Which of P, Q, G, T1 and T2 are needed: 8 electrons in 8 orbitals of ketene with its C2–O bond stretched to 2.00 Å

Ketene (C₂H₂O, SMILES C=C=O, with its heavy atoms numbered from the left), with its C2–O bond stretched from 1.16 to 2.00 Å. It lies in the yz plane. Bond lengths in Å: C1–C2 1.29; C1–H4, C1–H5 1.07. We keep 8 electrons in 8 delocalized RHF/6-31G orbitals, named by their main parts, and freeze the other 14. Filled in the mean field: 1 = σ(C1–H4) + σ(C1–H5), 2 = σ(C1–H4) − σ(C1–H5), 3 = σ(C2–O), 4 = πx(C1–C2). Empty: 5 = py(C2), 6 = πx*(C1–C2), 7 = σ*(C1–H4) + σ*(C1–H5), 8 = py(C2) + σ*(C1–H4) − σ*(C1–H5).

H = Σ h_pq E_pq + ½ Σ (pq|rs)(E_pq E_rs − δ_qr E_ps), where E_pq = a_p†a_q + b_p†b_q, and a and b annihilate up and down electrons. Our bounds are for this finite model, defined by these rounded integrals, with h_pq = h_qp, (pq|rs) = (qp|rs) = (rs|pq) and all others zero. Repulsion integrals under 15 were replaced by their mean field. All energies are in millihartree.
h11 = −3544, h22 = −3384, h33 = −2868, h44 = −3166, h55 = −2870, h66 = −2950, h77 = −2498, h88 = −2553, h13 = 5, h17 = −389, h25 = 91, h28 = −383, h37 = −16, h46 = −167, h58 = −75
(11|11) = 599, (11|22) = 521, (11|33) = 224, (11|44) = 388, (11|55) = 301, (11|66) = 400, (11|77) = 554, (11|88) = 512, (22|22) = 520, (22|33) = 253, (22|44) = 393, (22|55) = 336, (22|66) = 397, (22|77) = 494, (22|88) = 515, (33|33) = 609, (33|44) = 374, (33|55) = 489, (33|66) = 424, (33|77) = 214, (33|88) = 274, (44|44) = 463, (44|55) = 411, (44|66) = 472, (44|77) = 363, (44|88) = 408, (55|55) = 538, (55|66) = 441, (55|77) = 289, (55|88) = 351, (66|66) = 505, (66|77) = 374, (66|88) = 418, (77|77) = 547, (77|88) = 499, (88|88) = 545
(12|12) = 131, (14|14) = 29, (15|15) = 21, (16|16) = 39, (17|17) = 114, (18|18) = 46, (25|25) = 42, (27|27) = 66, (28|28) = 107, (34|34) = 30, (35|35) = 65, (36|36) = 48, (46|46) = 143, (47|47) = 17, (56|56) = 16, (57|57) = 20, (58|58) = 48, (67|67) = 24, (78|78) = 106
(11|13) = 25, (11|17) = 92, (11|25) = 59, (11|28) = 49, (11|46) = 124, (11|58) = −52, (22|17) = 42, (22|25) = 38, (22|28) = 63, (22|46) = 90, (22|58) = −40, (33|13) = −29, (33|17) = 18, (33|25) = −70, (33|28) = 21, (33|37) = 16, (33|46) = −133, (33|58) = 94, (44|17) = 70, (44|25) = −30, (44|28) = 79, (44|58) = 28, (55|13) = −20, (55|17) = 17, (55|25) = −67, (55|28) = 26, (55|46) = −93, (55|58) = 78, (66|17) = 81, (66|25) = −34, (66|28) = 80, (66|58) = 41, (77|13) = 23, (77|17) = 63, (77|25) = 60, (77|28) = 26, (77|46) = 113, (77|58) = −58, (88|17) = 51, (88|25) = 29, (88|28) = 80, (88|46) = 89, (88|58) = −35
(12|15) = 47, (12|18) = −23, (12|27) = −56, (12|57) = −38, (12|78) = 106, (13|46) = 18, (14|16) = 32, (14|47) = 20, (14|67) = 24, (15|18) = −17, (15|27) = −29, (15|57) = −18, (15|78) = 43, (16|47) = 23, (16|67) = 28, (17|28) = 79, (17|46) = 47, (17|58) = 18, (18|27) = 48, (18|57) = 24, (18|78) = −35, (25|28) = −23, (25|46) = 43, (25|58) = −40, (27|57) = 34, (27|78) = −62, (28|46) = 40, (28|58) = 17, (34|36) = −37, (35|38) = 24, (46|58) = −51, (47|67) = 20, (57|78) = −42

We want the energy E of the lowest singlet to within 2. In which order should the standard conditions be added, and which make others redundant? The variational 2-RDM (two-electron reduced density matrix) lower bound, or bootstrap, is a semidefinite program. Its unknowns are the one- and two-body moments (expectation values), and it minimizes ⟨H⟩ under conditions that the true state meets. The moments that it finds, the minimizer, need not be those of any state. They can be taken real, and averaged over spin rotations and the changes of orbitals' signs that leave H unchanged. They obey the sum rules ⟨N⟩ = 8, ⟨E_pq N⟩ = 8⟨E_pq⟩ and ⟨S²⟩ = 0, with ⟨b_p†a_q S₊⟩ = 0 since S₊ = Σ a_p†b_p annihilates a singlet. The usual conditions are ⟨O†O⟩ ≥ 0 for every O that removes two electrons (the P condition), adds two (Q) or moves one (G), and each splits into a singlet and a triplet block by the spin of O. We start with P alone. We leave aside doublet T2, which is by far the largest block. At each step we try several further conditions, and keep the cheapest that meets the target, or else the cheapest that gains at least three quarters as much as the best.

For orbital 1, say, α1 = a1†a1, β1 = b1†b1, α1′ = 1 − α1, n1 = E11, m1 = 2 − n1, S1 is its spin, and z1, s1 and d1 project on zero, single and double occupation. A configuration lists the number of electrons in each orbital. The upper bound comes from a trial state, here the lowest singlet eigenvector, at −15582.920. Its main configurations, with their weights rounded down, are 22220000 92.4%, 22200200 3.0%, 22022000 0.99%, 21211100 0.66%, 11220011 0.46%, 02220020 0.31%. Numbers are computed in floating point unless they are called proved. Proved bounds are rounded outwards. Unproved energies and gains can be off by 1 in their last digit, as we round them so that they add up. Working uses the printed numbers, an expectation value given without working uses the unrounded moments, and a 0 may be a small number rounded.

Step 1. P alone gives −19714.464, which leaves a gap of 4131.544. We show a few of the moments, rounded, in units of 10⁻³. We mostly pick ones that differ a lot from the trial state's, or that a test below depends on.
moment | meaning | trial state | minimizer
m3 | holes in σ(C2–O) | 26 | −1989
z1 | orbital 1 empty | 5 | −2670
z3 | σ(C2–O) empty | 13 | −2905
m1m3 | holes in orbital 1 times holes in σ(C2–O) | 0 | 14623
S1·S3 | spin correlation of orbital 1 and σ(C2–O) | 0 | −2690
E31 | an electron from orbital 1 to σ(C2–O) | 0 | −41
E71 | an electron from orbital 1 to orbital 7 | −1 | 923
Against the trial state, the minimizer changes the terms of H that move no electrons by −3647.17. Among the others, it saves most on moving an electron from orbital 1 to orbital 7 (−486.02), then an electron from orbital 1 to σ(C2–O) (−147.87).

To find the numbered tests, we scan thousands of simple inequalities at the minimizer, and pick a few that it breaks, favouring short ones with a large estimated gain.

(1) X = m1 − m3 takes integer values, so X² ≥ X.
⟨X⟩ = ⟨m1 − m3⟩ = −1769 − (−1989) = 220
⟨X²⟩ = ⟨m1 + m3 + 2 z1 + 2 z3 − 2 m1m3⟩ = −1769 + (−1989) + 2(−2670) + 2(−2905) − 2(14623) = −44154
⟨½X(X − 1)⟩ = ½(−44154) − ½(220) = −22187, which is impossible. The trial state gives 43.

(2) This tests a diagonal element of G on σ(C2–O), with u = α3′.
⟨u†u⟩ = ⟨α3′⟩ = −994, which is impossible. The trial state gives 12.9.

Erdahl's T1 condition is ⟨O†O + OO†⟩ ≥ 0 for any sum O of products of three annihilators. The three-body terms cancel. T2 is like T1, but for products of a creator followed by two annihilators. Doublet or quartet limits O to that spin.
A condition's cost is its number of Lagrange multipliers: one for an equation or inequality, and r(r + 1)/2 for each spin block with r rows, which makes 6304 for P, Q and G. Its least eigenvalue is that of its matrix at the current minimizer, in the moments' units, with a row for each distinct product of operators. Its gain is the rise in the bound when we add it and solve again.
condition | cost | least eigenvalue | gain
singlet Q | 666 | −2996 | 3028.775
triplet Q | 406 | −999 | 2389.081
singlet G | 2080 | −11979 | 4084.606
triplet G | 2080 | −5991 | 3152.804
doublet T1 | 14196 | −2996 | 4023.611
quartet T1 | 1596 | −1000 | 2392.222
quartet T2 | 25200 | −5992 | 3923.542
We keep singlet G, and the gap falls to 46.938.

Step 2.
moment | meaning | trial state | minimizer
d6 | πx*(C1–C2) doubly occupied | 33 | 70
m3m4 | holes in σ(C2–O) times holes in πx(C1–C2) | 2 | 118
m4n7 | holes in πx(C1–C2) times electrons in orbital 7 | 5 | 63
S3·S4 | spin correlation of σ(C2–O) and πx(C1–C2) | 0 | −41
E71² | a pair from orbital 1 to orbital 7 | −116 | −227
With K = n5 + n6 + n7 + n8 electrons excited, ⟨K(K − 1)⟩/⟨K⟩ would be 1 for double excitations alone. It is 1.08 in the trial state and 3.17 in the minimizer, whose excitations come in larger bunches.

(3) This tests the amplitude for moving a pair from πx(C1–C2) to πx*(C1–C2) with the T1 operators u = a4b4a7, v = a1b1a7 and w = a6b6a7, writing (u,v) for ⟨u†v + vu†⟩.
(u,u) = ⟨α4β4α7 + α4′β4′α7′⟩ = ⟨α7 + α4′β4′ − α4′α7 − β4′α7⟩ = 17 + 12 − 15 − 16 = −2, which is already impossible
(v,v) = ⟨α1β1α7 + α1′β1′α7′⟩ = ⟨α7 + α1′β1′ − α1′α7 − β1′α7⟩ = 17 + 7 − 14 − 10 = 0
(w,w) = ⟨α6β6α7 + α6′β6′α7′⟩ = ⟨1 − α6 − β6 − α7 + α6β6 + α6α7 + β6α7⟩ = 1000 − 51 − 51 − 17 + 70 + 14 + 14 = 979
(u,v) = ⟨a4†b4†b1a1⟩ = −14
(u,w) = ⟨a6†b6†b4a4⟩ = −207
(v,w) = ⟨a6†b6†b1a1⟩ = −63
For O = 5u + 2v + w, (O,O) = 25(−2) + 4(0) + 979 + 20(−14) + 10(−207) + 4(−63) = −1673, which is impossible. The trial state gives 221.

(4) The spin of πx*(C1–C2) can't pair fully with orbital 1 and πx(C1–C2) at once. They have spin j ≤ 1, and its product with a spin ½ is at least −(j + 1)/2. So S6·(S1 + S4) ≥ −s6.
⟨s6 + S1·S6 + S4·S6⟩ = −37 + 3 + (−19) = −53, which is impossible. The trial state gives 4.9.

condition | cost | least eigenvalue | gain
singlet Q | 666 | −91 | 16.548
triplet Q | 406 | −7.2 | 2.043
triplet G | 2080 | −45 | 18.447
doublet T1 | 14196 | −103 | 35.348
quartet T1 | 1596 | −11 | 5.632
quartet T2 | 25200 | −101 | 33.704
The last addition has cut the gain of triplet Q from 2389.081 to 2.043. We keep doublet T1, and the gap falls to 11.590.

Step 3. The unit is now 10⁻⁴.
moment | meaning | trial state | minimizer
m3 | holes in σ(C2–O) | 258 | 199
m4 | holes in πx(C1–C2) | 752 | 1023
m4n5 | holes in πx(C1–C2) times electrons in py(C2) | 103 | 518
S1·S3 | spin correlation of orbital 1 and σ(C2–O) | 0 | 42
E71² | a pair from orbital 1 to orbital 7 | −1165 | −1504
⟨K(K − 1)⟩/⟨K⟩ is 1.75, against 1.08 in the trial state.

(5) The spin of orbital 1 can couple to σ(C2–O) only while that holds one electron, and S1·S3 is −¾ in a singlet and ¼ in a triplet. So S1·S3 ≤ ¼ s3.
⟨¼ s3 − S1·S3⟩ = ¼(32) − 42 = −34, which is impossible. The trial state gives 0.1.

(6) This tests the spins and occupations of orbital 1 and σ(C2–O) with the Q operators u = a1†b3† and v = b1†a3†.
⟨u†u⟩ = ⟨α1′β3′⟩ = −28, which is already impossible
⟨v†v⟩ = ⟨β1′α3′⟩ = −28, which is already impossible
⟨u†v⟩ = ⟨−a1†b3†b1a3⟩ = 28
For O = u − v, ⟨O†O⟩ = −28 + (−28) − 2(28) = −112, which is impossible. The trial state gives 2.7.

condition | cost | least eigenvalue | gain
singlet Q | 666 | −88 | 3.486
triplet Q | 406 | −19 | 0.272
triplet G | 2080 | −94 | 4.318
quartet T1 | 1596 | −35 | 1.073
quartet T2 | 25200 | −61 | 2.645
We keep singlet Q, and the gap falls to 8.104.

Step 4.
moment | meaning | trial state | minimizer
n5 | electrons in py(C2) | 386 | 526
z3 | σ(C2–O) empty | 129 | 156
m4n5 | holes in πx(C1–C2) times electrons in py(C2) | 103 | 354
S3·S6 | spin correlation of σ(C2–O) and πx*(C1–C2) | 0 | −6
E71² | a pair from orbital 1 to orbital 7 | −1165 | −1491
Against the trial state, the minimizer changes the terms of H that move no electrons by +10.11. Among the others, it saves most on moving a pair from orbital 1 to orbital 7 (−3.72), then two electrons from orbital 1 and πx(C1–C2) to πx*(C1–C2) and orbital 7 (−2.56), then two electrons from orbital 2 and πx(C1–C2) to py(C2) and πx*(C1–C2) (−2.37).
⟨K(K − 1)⟩/⟨K⟩ is 1.83, against 1.08 in the trial state.

(7) An odd number of electrons in πx*(C1–C2) leaves a net spin. With Y = n6 − 1 and T = 2 S3 + S6, Y + 2Tz is odd, so its square is at least 1, and averaging over rotations gives 3Y² + 4T² ≥ 3.
⟨Y²⟩ = ⟨1 − n6 + 2 d6⟩ = 10000 − 821 + 2(340) = 9859
⟨T²⟩ = ⟨3 s3 + ¾ s6 + 4 S3·S6⟩ = 3(−23) + ¾(142) + 4(−6) = 13.5
⟨3Y² + 4T² − 3⟩ = 3(9859) + 4(13.5) − 30000 = −369, which is impossible. The trial state gives 2.

(8) This tests the spins and occupations of σ(C2–O) with the G operators u = α3′ and v = β3′.
⟨u†u⟩ = ⟨α3′⟩ = 145
⟨v†v⟩ = ⟨β3′⟩ = 145
⟨u†v⟩ = ⟨α3′β3′⟩ = 156
For O = u − v, ⟨O†O⟩ = 145 + 145 − 2(156) = −22, which is impossible. The trial state gives 0.2.

condition | cost | least eigenvalue | gain
triplet Q | 406 | −5.1 | 0.024
triplet G | 2080 | −82 | 2.399
quartet T1 | 1596 | −15 | 0.351
quartet T2 | 25200 | −63 | 2.654
We keep triplet G, and the gap falls to 5.705.

Step 5. The unit is now 10⁻⁵.
moment | meaning | trial state | minimizer
n5 | electrons in py(C2) | 3862 | 5389
z3 | σ(C2–O) empty | 1291 | 1538
m4n5 | holes in πx(C1–C2) times electrons in py(C2) | 1028 | 3805
S3·S5 | spin correlation of σ(C2–O) and py(C2) | 0 | −46
E52E64 | electrons from orbital 2 to py(C2) and from πx(C1–C2) to πx*(C1–C2) | −15716 | −18538
⟨K(K − 1)⟩/⟨K⟩ is 1.69, against 1.08 in the trial state.

(9) X = β3′ + α5 − α3′ takes integer values, so X(X − 1) ≥ 0.
⟨½X(X − 1)⟩ = ⟨α3′ − α3′β3′ − α3′α5 + β3′α5⟩ = 1545 − 1538 − 1498 + 1468 = −23, which is impossible. The trial state gives 0.8.

(10) This tests the amplitude for moving an electron from orbital 1 to σ(C2–O) with the T2 operators u = b3†a3a5 and v = b1†a3a5.
(u,u) = ⟨α3β3′α5 + α3′β3α5′⟩ = ⟨α3′ − α3′β3′ − α3′α5 + β3′α5⟩ = 1545 − 1538 − 1498 + 1468 = −23, which is already impossible
(v,v) = ⟨β1′α3α5 + β1α3′α5′⟩ = ⟨α3′ − β1′α3′ + β1′α5 − α3′α5⟩ = 1545 − 124 + 333 − 1498 = 256
(u,v) = ⟨b3†b1α3′ − b3†b1α5⟩ = −4 − 65 = −69
For O = 5u + v, (O,O) = 25(−23) + 256 + 10(−69) = −1009, which is impossible. The trial state gives 183.

condition | cost | least eigenvalue | gain
triplet Q | 406 | 7.3 | 0.000
quartet T1 | 1596 | −84 | 0.120
quartet T2 | 25200 | −242 | 1.114
We keep quartet T2, and the gap falls to 4.591.

We stop here, at our limit of five steps.

The bound falls short of the target.

T2′ extends T2 by letting each of its two squares add its own single annihilators, on any of the same orbitals, to O.
We are left with singlet P, triplet P, singlet G, doublet T1, singlet Q, triplet G and quartet T2, which cost 45294 and leave 4.591. For comparison, P, Q and G leave 17.520, and all nine blocks leave 4.570. Adding all of T2′ to those, at a cost of 164856, would leave 0.526.

For the conditions that we kept, the Lagrange multipliers write H as a constant plus terms with nonnegative expectation values (a sum-of-squares certificate, too long to print). Rounding them and the trial state, checking in exact arithmetic and rounding the result outwards proves −15587.511 ≤ E ≤ −15582.919.
Evaluating the certificate in the trial state shows where the remaining gap is, rounded so as to add up: 0.209 in singlet P, 0.005 in triplet P, 1.096 in singlet G, 1.597 in doublet T1, 0.176 in singlet Q, 0.152 in triplet G and 1.356 in quartet T2.